Orientation of ClHgI in 20 kV/cm and 6 GW/cm²

Treat ClHgI as a rigid linear rotor with B = 0.5825 GHz. A static field of 20 kV/cm acts on its dipole of 1.27 D, and a nonresonant laser of 6 GW/cm², polarized along that field, acts on its polarizability anisotropy of 11 Å³ (B3LYP/def2-TZVPPD). The coupling is 0.5034 GHz per D·kV/cm and 0.3163 GHz per Å³·GW/cm². In units of B, rounded, with constants dropped and nuclear spin ignored,

H = J² − 22 cos θ − 35.8 cos²θ,

where θ is the angle between axis and field. The angular momentum J has projection M = 1 on the field. Bound the lowest energy E in this sector, and its ⟨cos θ⟩. All claims are about this model, not about experiment.

Bounds, including derived ones and the tabulated min U and max U, are rounded outwards (lower ones down, upper ones up). Slacks come from the printed numbers.

Put c = cos θ and write the state's θ dependence as (1 − c²)^(1/2)f(c). Then H takes f to −(1 − c²)f″ + 4cf′ + (2 − 22c − 35.8c²)f. Dropping the derivatives gives E ≥ −55.80, from c = 1. The field-free state f = 1 has ⟨c⟩ = 0 and ⟨c²⟩ = 0.2, so E ≤ −5.16.

For f = exp(∫W dc) the local energy is

U = 2 − 22c − 35.8c² + 4cW − (1 − c²)(W′ + W²),

and Barta's inequalities put E between its least and greatest values on [−1, 1]. The least is concave in W, so finding a good polynomial W is a convex problem.

W = 5.5 gives U = −28.25 − 5.55c², with minima −33.80 at c = ±1.

W = 5.52 + 0.4c gives U = −28.8704 − 4.336c − 3.4896c² + 4.416c³ + 0.16c⁴, with minima −32.280 at c = −1 and −32.284 at c = 0.87.

W = 5.6948 + 0.4028c − 0.1948c² gives U ≈ −30.83355 − 3.41893c + 0.70119c² + 3.57586c³ − 2.09439c⁴ − 0.15693c⁵ + 0.03795c⁶, with minima −32.1888 at c = −1, −32.1888 at c = 0.78 and −32.1888 at c = 1.

In the table, Ritz's upper bound uses a polynomial f of one degree more than W. Degree 25 gives E ≤ −32.17730467, which is 27.0 below the field-free state's energy. Slack is the distance from min U up to that bound, relative to 27.0. The moments are those of the dual optimum, an uncertified distribution on the lowest points of U.

degree of W | min U | slack | max U | Ritz | ⟨c⟩ | ⟨c²⟩ | time
0 | −33.8 | 6.0% | −28.2 | −17 | 0.000 | 1.000 | 30 ms
1 | −32.29 | 0.42% | −27.9 | −25.4 | 0.784 | 0.733 | 40 ms
2 | −32.189 | 0.043% | −29.5 | −29.6 | 0.832 | 0.717 | 70 ms
3 | −32.17824 | 0.0035% | −30.5 | −31.37 | 0.838 | 0.716 | 100 ms
5 | −32.177323 | 6.8×10⁻⁵% | −31.46 | −32.141 | 0.838 | 0.716 | 200 ms
7 | −32.17730527 | 2.2×10⁻⁶% | −31.85 | −32.17671 | 0.838 | 0.716 | 400 ms

The state of degree 25 has ⟨c⟩ = 0.838 and ⟨c²⟩ = 0.716. Altogether −32.17730527 ≤ E ≤ −32.17730467, or about −18.74 GHz for ClHgI. Barta's lower bound is closer than Ritz's upper one in every row. The constant W = 22/4 would make U flat, and the bound exact, if the cos²θ coupling were W² ≈ 30.3 in place of 35.8.

E is concave in the coupling x = 22 of cos θ, with slope −⟨cos θ⟩. Lower bounds on either side (each from its own W), with the Ritz bound at x (rounded up), therefore enclose the slope. W of degree 0 gives E ≥ −34 at x = −8 and E ≥ −58 at 52, so (−34 + 32)/30 ≤ ⟨cos θ⟩ ≤ (−32 + 58)/30, or −0.07 ≤ ⟨cos θ⟩ ≤ 0.87. W of degree 1 gives E ≥ −24.55 at x = 12 and E ≥ −40.62 at 32, so (−24.55 + 32.17)/10 ≤ ⟨cos θ⟩ ≤ (−32.17 + 40.62)/10, or 0.762 ≤ ⟨cos θ⟩ ≤ 0.845. W of degree 7 gives E ≥ −32.1521591 at x = 21.97 and E ≥ −32.2024526 at 22.03, so (−32.1521591 + 32.1773046)/0.03 ≤ ⟨cos θ⟩ ≤ (−32.1773046 + 32.2024526)/0.03, or 0.838183 ≤ ⟨cos θ⟩ ≤ 0.838267. The mean dipole of ClHgI along the field is between 1.06449 and 1.06460 D.

Gaps and ratios use the printed bounds unless stated. Intermediate decimals and uncertified values are each rounded from full precision. The final lower bound is the table's at degree 7.